Blume–Capel model on the hexagonal diamond lattice, with J₁, J₁′, h and D

The infinite hexagonal diamond lattice has sites (1,0,−1), (0,0,0), (0,0,3), (1,0,4), repeated with periods (1,1,0), (−1,2,0) and (0,0,8), with metric R² = 8x² + 8xy + 8y² + z². Each site has a spin S = 0 or ±1, and H = Σ J SᵢSⱼ + Σ D Sᵢ² − Σ h Sᵢ, counting each pair once, with couplings labelled by symmetry class.

class | R² | example | pairs per site
1 | 9 | (1,0,−1) to (0,0,0), Δz = ±1 | 3/2
1′ | 9 | (0,0,0) to (0,0,3), Δz = ±3 | 1/2

Bound the ground-state energy per site, E₀, for (J₁, J₁′, h, D) = (4, 2, 12, 3), (−6, 5, 2, 4) and (4, 1, 5, 1).

With spatial averages M = ⟨S⟩, Q = ⟨S²⟩ and C = ⟨SᵢSⱼ⟩, the energy per site is E = (3/2)J₁C₁ + (1/2)J₁′C₁′ − hM + DQ. An inequality that holds in every state of a small cluster can be averaged over all the cluster's symmetry images. That makes it a linear constraint on these moments in any configuration, periodic or not. Below, a, b, c, … are the values on a cluster's sites, in order, and brackets give the classes of their pairs. Each step adds a constraint that the last optimum violates, and minimizes E again. The steps were picked from a wider search, with the final certificate known.

For (4, 2, 12, 3), E = −12M + 3Q + 6C₁ + C₁′. Term by term, E ≥ −19 at the moments (M, Q, C₁, C₁′) = (1, 0, −1, −1).
On the site a (0,0,0), the integer N = a has ⟨N⟩ = M and ⟨N²⟩ = Q, so N(N−1) ≥ 0 gives L₁ = −M + Q ≥ 0. It was −1 at the last optimum; now linear programming gives E ≥ −16 at (1, 1, −1, −1).
On (1,0,−1), (0,0,0) [in class 1], (a+b−1)(a+b−2) ≥ 0 gives L₂ = 1 − 3M + Q + C₁ ≥ 0. It was −2; now E ≥ −8 at (1/3, 1, −1, −1).
On the sites of L₂, (a+b)(a+b−1) ≥ 0 gives L₃ = −M + Q + C₁ ≥ 0. It was −1/3; now E ≥ −7 at (1/2, 1, −1/2, −1).
On (0,0,0), (0,0,3) [in class 1′], (a+b)(a+b−1) ≥ 0 gives L₄ = −M + Q + C₁′ ≥ 0. It was −1/2; now E ≥ −13/2 at (1/2, 1, −1/2, −1/2).
On the sites of L₂, −a − b + ab ≥ −1 in all 3² states, so L₅ = 1 − 2M + C₁ ≥ 0. It was −1/2; now E ≥ −9/2 at (1/2, 1/2, 0, 0).
The certificate is E + 9/2 = (1/2)L₁ + (3/2)L₃ + L₄ + (9/2)L₅, in which no term is negative. From above, a search of periodic cells suggests S = +1 where z ≡ 0 mod 2; otherwise S = 0 (4-site cell). Per cell SᵢSⱼ sums to 0 over 6 and 0 over 2 pairs, which matches the optimum, so E₀ = −9/2.
Relative to the ordering energy (a uniformly random configuration’s energy minus this one’s), 2 + 9/2 = 13/2, the gap went 223%, 177%, 54%, 38%, 31%, 0, and dropping one constraint reopens it to 23% (L₃), 15% (L₄) or 31% (L₅). Dropping just L₁ costs nothing. For general couplings the multipliers are (h + D − 3J₁ − J₁′)/2 on L₁, (3J₁ − h + D)/2 on L₃, J₁′/2 on L₄ and (h − D)/2 on L₅. Varying h alone, the proof holds for 11 ≤ h ≤ 15. Below 11 the structure is beaten by S = −1 where z ≡ 0 mod 2; otherwise S = +1 (4-site cell), with moments (0, 1, −1, −1).

For (−6, 5, 2, 4), E = −2M + 4Q − 9C₁ + (5/2)C₁′. With L₁ to L₅, E ≥ −19/2 at (−1, 0, 1, −1).
On the sites of L₂, (b−a)(b−a−1) ≥ 0 gives L₆ = Q − C₁ ≥ 0. It was −1; now E ≥ −15/2 at (0, 1, 1, −1).
The certificate is E + 15/2 = 2L₄ + 2L₆ + 7(1 − C₁) + (1/2)(1 + C₁′). Take S = −1 where 2x − 2y + 3z ≡ 2, 3 mod 6; otherwise S = +1 (4-site cell). Per cell SᵢSⱼ sums to 6 over 6 and −2 over 2 pairs, which matches the optimum, so E₀ = −15/2.
Relative to the ordering energy, 8/3 + 15/2 = 61/6, the gap went 20%, 0, and dropping one constraint reopens it to 20% (L₄) or 20% (L₆). As M = −L₄ + L₆ − (1 − C₁) + (1 + C₁′), any configuration within ε of E₀ has −(1/2)ε ≤ M ≤ 2ε.

For (4, 1, 5, 1), E = −5M + Q + 6C₁ + (1/2)C₁′. With L₁ to L₆, E ≥ −11/2 at (0, 1, −1, −1).
The certificate is E + 11/2 = 5L₃ + 4(1 − Q) + (1 + C₁) + (1/2)(1 + C₁′). Take S = −1 where z ≡ 0 mod 2; otherwise S = +1 (4-site cell). Per cell SᵢSⱼ sums to −6 over 6 and −2 over 2 pairs, which matches the optimum, so E₀ = −11/2.
Relative to the ordering energy, 2/3 + 11/2 = 37/6, dropping one constraint reopens the gap to 8.1% (L₃). For general couplings the multipliers are h on L₃, h − D on (1 − Q), (3J₁ − 2h)/2 on (1 + C₁) and J₁′/2 on (1 + C₁′). Varying h alone, the proof holds for 1 ≤ h ≤ 6.

The searches whose results were kept took 0.2 s.